Casimir inequalities for the spin-(5/2, ½, ½, ½) Heisenberg chain of corner-sharing triangular bipyramids

Each cell n ∈ ℤ has spins aₙ, bₙ, cₙ and dₙ of lengths 5/2, ½, ½ and ½ (ħ = 1), and

H = Σₙ [aₙ·bₙ + aₙ·cₙ + aₙ·dₙ + bₙ·aₙ₊₁ + cₙ·aₙ₊₁ + dₙ·aₙ₊₁ + 2 (bₙ·cₙ + bₙ·dₙ + cₙ·dₙ)].

Bound the ground-state energy per cell, e, in exact rationals by adding angular momenta.

Bounds are rounded outwards (lower ones down, upper ones up), but a fraction's decimal after ≈ is rounded to the nearest. The gap and percentages come from the printed bounds, and the one after “at most” is rounded up.

Averaged over n, let x = ⟨aₙ·bₙ + aₙ·cₙ + aₙ·dₙ + bₙ·aₙ₊₁ + cₙ·aₙ₊₁ + dₙ·aₙ₊₁⟩/6 and y = ⟨bₙ·cₙ + bₙ·dₙ + cₙ·dₙ⟩/3, so that e = 6x + 6y. A block here is two groups of spins, with one coupling inside each and one between them. The pairs in a group of total length A add up to [A(A + 1) − Σs(s + 1)]/2, and groups of lengths A ≥ B have a scalar product in [−B(A + 1), AB]. A block's lowest level, averaged over its images under the lattice's symmetries, is a linear inequality on the means, and a linear program combines these.

Single bonds give x ≥ −7/4 and y ≥ −3/4, so e ≥ −21/2 − 9/2 = −15.

Blocks of three spins:
- b₁·(a₁ + a₂) ≥ −½×(5 + 1), so x ≥ −3/2 (the last optimum had −7/4).
- With b₁ + c₁ of length 0 or 1, 2 a₁·(b₁ + c₁) + 7 b₁·c₁ is at least 0 − 21/4 = −21/4 or −7 + 7/4 = −21/4, so 4x + 7y ≥ −21/4 (was −49/4).
Then e = (18/7)x + (6/7)(4x + 7y) ≥ −27/7 − 9/2 = −117/14 ≈ −8.3571. An optimal point is x = −3/2, y = 3/28.

Blocks of four spins:
- With b₁ + c₁ of length 0 or 1, (a₁ + a₂)·(b₁ + c₁) + 6 b₁·c₁ is at least 0 − 9/2 = −9/2 or −6 + 3/2 = −9/2, so 2x + 3y ≥ −9/4 (was −75/28).
Then e = 2x + 2(2x + 3y) ≥ −3 − 9/2 = −15/2 = −7.5. An optimal point is x = −3/2, y = 1/4. Such blocks of five or six gain nothing in x and y alone.

All two-group blocks of up to six among seven consecutive spins (ordered a₁, b₁, c₁, d₁, a₂, …), with 7 unknowns, stay at −15/2.

From above, take products of blocks in which two groups at full length are coupled to their least total spin. The projection theorem gives the moments, and a bond between blocks has their product. Periods of 1 and 2 cells were searched.
- Single spins, repeated every cell: point a₁ up and b₁, c₁, d₁ down. Then x = −5/4 and y = 1/4, so e ≤ −6.
- Pairs, repeated every cell: couple a₁ with b₁ to total spin 2, pointing up, so that ⟨a₁·b₁⟩ = −7/4, ⟨aᶻ₁⟩ = 7/3 and ⟨bᶻ₁⟩ = −1/3; point c₁, d₁ down. Then x = (−7/4 − 4×7/6 − 7/9)/6 = −259/216 and y = (2×1/6 + 1/4)/3 = 7/36, so e ≤ −217/36 ≈ −6.0278.
- Up to four spins, repeated every two cells: couple a₂ + a₃ (spin 5) with b₂ + c₂ (spin 1) to total spin 4, pointing up, so that, for example, ⟨a₂·b₂⟩ = −3/2, ⟨aᶻ₂⟩ = 12/5 and ⟨bᶻ₂⟩ = −2/5; point b₁, c₁, d₁, d₂ down. Then x = (−8×6/5 − 4×3/2)/12 = −13/10 and y = (4×1/4 + 2×1/5)/6 = 7/30, so e ≤ −32/5 = −6.4.

Numerically, locally translation-invariant density matrices on 9 spins certify e ≥ −7.50001 (2 s for the best cluster tried), and a matrix-product state of bond dimension 32 certifies e ≤ −7.299 (1 s). The gap between the rational bounds −15/2 and −32/5 is 1.10, about 15% of |e| ≈ 7.299. By the numerical bounds, the rational lower bound's own error is at most 19% of that gap.

The matrix-product state has x = −1.4666 and y = 0.2500 (uncertified). Its excess over −15/2, which includes its own error, is the sum of each inequality's slack times its multiplier:

inequality | slack | multiplier | product
x ≥ −3/2 | 0.0334 | 2 | 0.0668
2x + 3y ≥ −9/4 | 0.0668 | 2 | 0.1336

These products, from the rounded means, add up to 0.2004.